Three lower bounds compared for a linear rotor in an axial field

(a) A linear rotor has H = L² + V with V = −4 cos θ + 4 cos²θ, in units of its rotational constant. E₀ is its lowest energy with L_z = 1. Bound E₀ by a solvable potential, by a factorization and by Temple's inequality.
(b) As in (a), with V = −6 cos θ + 4 cos²θ.

Bounds are rounded outwards (lower ones down, upper ones up), and energy variances are rounded up. Gaps, percentages and ratios of misses come from the rounded numbers as printed.

(a) Writing ψ = f(θ) sin θ e^(iϕ) turns H into −∇² + V on f, where ∇²f = f″ + 3f′ cot θ, with weight sin³θ, and V gains the constant 2. With c = cos θ ∈ [−1, 1] and the constant 2 included, V = 4c² − 4c + 2.

Without V, level n is n(n + 3). Since
  V − 1 = 4c² − 4c + 1 = 4(c − 1/2)² ≥ 0
min–max gives E₀ ≥ 1.

For real W(θ), integrating ‖f′ + Wf‖² by parts gives H = A†A + U, with A = d/dθ + W and U = V + div W − W², where div W = W′ + 3W cot θ. As A†A ≥ 0, E₀ ≥ inf U, and a number lies under U if the difference can be written with no negative term. With W = (bc + a) sin θ, U = b²c⁴ + 2abc³ + (a² − b² + 5b + 4)c² + (−2ab + 4a − 4)c − a² − b + 2, and inf U is largest near a = 0.730 and b = −0.692. For W = (37/50 − 7c/10) sin θ,
  div W = −7c²/2 + 74c/25 + 7/10 and W² = −49c⁴/100 + 259c³/250 − 36c²/625 − 259c/250 + 1369/2500
  U = 49c⁴/100 − 259c³/250 + 697c²/1250 − c/250 + 5381/2500
  U − 43/20 = (49/100)c²(c − 37/35)² + (1/100)(c − 1/5)² + 1/500 ≥ 0
so E₀ ≥ 43/20 = 2.15.

Let E₁ be the next level in this sector. Without V, level n is n(n + 3). Since
  V − 1 = 4c² − 4c + 1 = 4(c − 1/2)² ≥ 0
min–max gives E₁ ≥ 4 + 1 = 5. If E₁ ≥ ρ, then (H − E₀)(H − ρ) ≥ 0, so a state of mean energy η < ρ and variance σ² gives Temple's bounds η − σ²/(ρ − η) ≤ E₀ ≤ η.

For f = 1 + 2c/3, (H − 2)f = 8c³/3 + 4c²/3 − 4c/3. Averaging over the normalized measure, ⟨cⁿ⁺²⟩/⟨cⁿ⟩ = (n + 1)/(n + 5) and odd moments vanish, so ⟨c²⟩ = 1/5, ⟨c⁴⟩ = 3/35 and ⟨c⁶⟩ = 1/21. Then
  ‖f‖² = ⟨4c²/9 + 4c/3 + 1⟩ = 4/45 + 1 = 49/45
  (f, (H − 2)f) = ⟨16c⁴/9 + 32c³/9 + 4c²/9 − 4c/3⟩ = 16/105 + 4/45 = 76/315
  ‖(H − 2)f‖² = ⟨64c⁶/9 + 64c⁵/9 − 16c⁴/3 − 32c³/9 + 16c²/9⟩ = 64/189 − 16/35 + 16/45 = 32/135
so η = 2 + (76/315)/(49/45) = 762/343 and σ² = (32/135)/(49/45) − (76/343)² < 0.169. Thus E₀ ≥ 762/343 − 0.169/(5 − 762/343) > 2.160.

So 2.160 ≤ E₀ ≤ 2.222, a gap of 1.9% of the height above the bottom of the well (3.21). Numerically (uncertified) E₀ ≈ 2.2080. On the same scale the lower bounds 1.000, 2.150 and 2.160 miss it by 38%, 1.8% and 1.5%, and the upper by 0.44%. Here Temple's inequality comes 0.058/0.048 ≈ 1.2 times closer than the factorization.

(b) With c = cos θ ∈ [−1, 1] and the constant 2 included, V = 4c² − 6c + 2.

Without V, level n is n(n + 3). Since
  V + 1/4 = 4c² − 6c + 9/4 = 4(c − 3/4)² ≥ 0
min–max gives E₀ ≥ −1/4.

With W = (bc + a) sin θ, U = b²c⁴ + 2abc³ + (a² − b² + 5b + 4)c² + (−2ab + 4a − 6)c − a² − b + 2, and inf U is largest near a = 1.06 and b = −0.679. For W = (53/50 − 17c/25) sin θ,
  div W = −17c²/5 + 106c/25 + 17/25 and W² = −289c⁴/625 + 901c³/625 − 1653c²/2500 − 901c/625 + 2809/2500
  U = 289c⁴/625 − 901c³/625 + 3153c²/2500 − 199c/625 + 3891/2500
  U − 38/25 = (1 − c)[(c − 1/6)²(1547/1875 − 289c/625) + (11c/1875 + 91/6750)] ≥ 0
so E₀ ≥ 38/25 = 1.52.

Without V, level n is n(n + 3). Since
  V + 1/4 = 4c² − 6c + 9/4 = 4(c − 3/4)² ≥ 0
min–max gives E₁ ≥ 4 − 1/4 = 15/4.

For f = 1 + c + c²/6, (H − 2)f = 2c⁴/3 + 3c³ − c²/3 − 2c − 1/3. Averaging over the normalized measure, ⟨cⁿ⁺²⟩/⟨cⁿ⟩ = (n + 1)/(n + 5) and odd moments vanish, so ⟨c²⟩ = 1/5, ⟨c⁴⟩ = 3/35, ⟨c⁶⟩ = 1/21 and ⟨c⁸⟩ = 1/33. Then
  ‖f‖² = ⟨c⁴/36 + c³/3 + 4c²/3 + 2c + 1⟩ = 1/420 + 4/15 + 1 = 533/420
  (f, (H − 2)f) = ⟨c⁶/9 + 7c⁵/6 + 65c⁴/18 + 7c³/3 − 43c²/18 − 7c/3 − 1/3⟩ = 1/189 + 13/42 − 43/90 − 1/3 = −67/135
  ‖(H − 2)f‖² = ⟨4c⁸/9 + 4c⁷ + 77c⁶/9 − 14c⁵/3 − 37c⁴/3 − 2c³/3 + 38c²/9 + 4c/3 + 1/9⟩ = 4/297 + 11/27 − 37/35 + 38/45 + 1/9 = 3319/10395
so η = 2 + (−67/135)/(533/420) = 7718/4797 and σ² = (3319/10395)/(533/420) − (1876/4797)² < 0.0987. Thus E₀ ≥ 7718/4797 − 0.0987/(15/4 − 7718/4797) > 1.562.

So 1.562 ≤ E₀ ≤ 1.609, a gap of 1.2% of the height above the bottom of the well (3.85). Numerically (uncertified) E₀ ≈ 1.6018. On the same scale the lower bounds −0.250, 1.520 and 1.562 miss it by 48%, 2.1% and 1.0%, and the upper by 0.19%. Here Temple's inequality comes 0.0818/0.0398 ≈ 2.1 times closer than the factorization.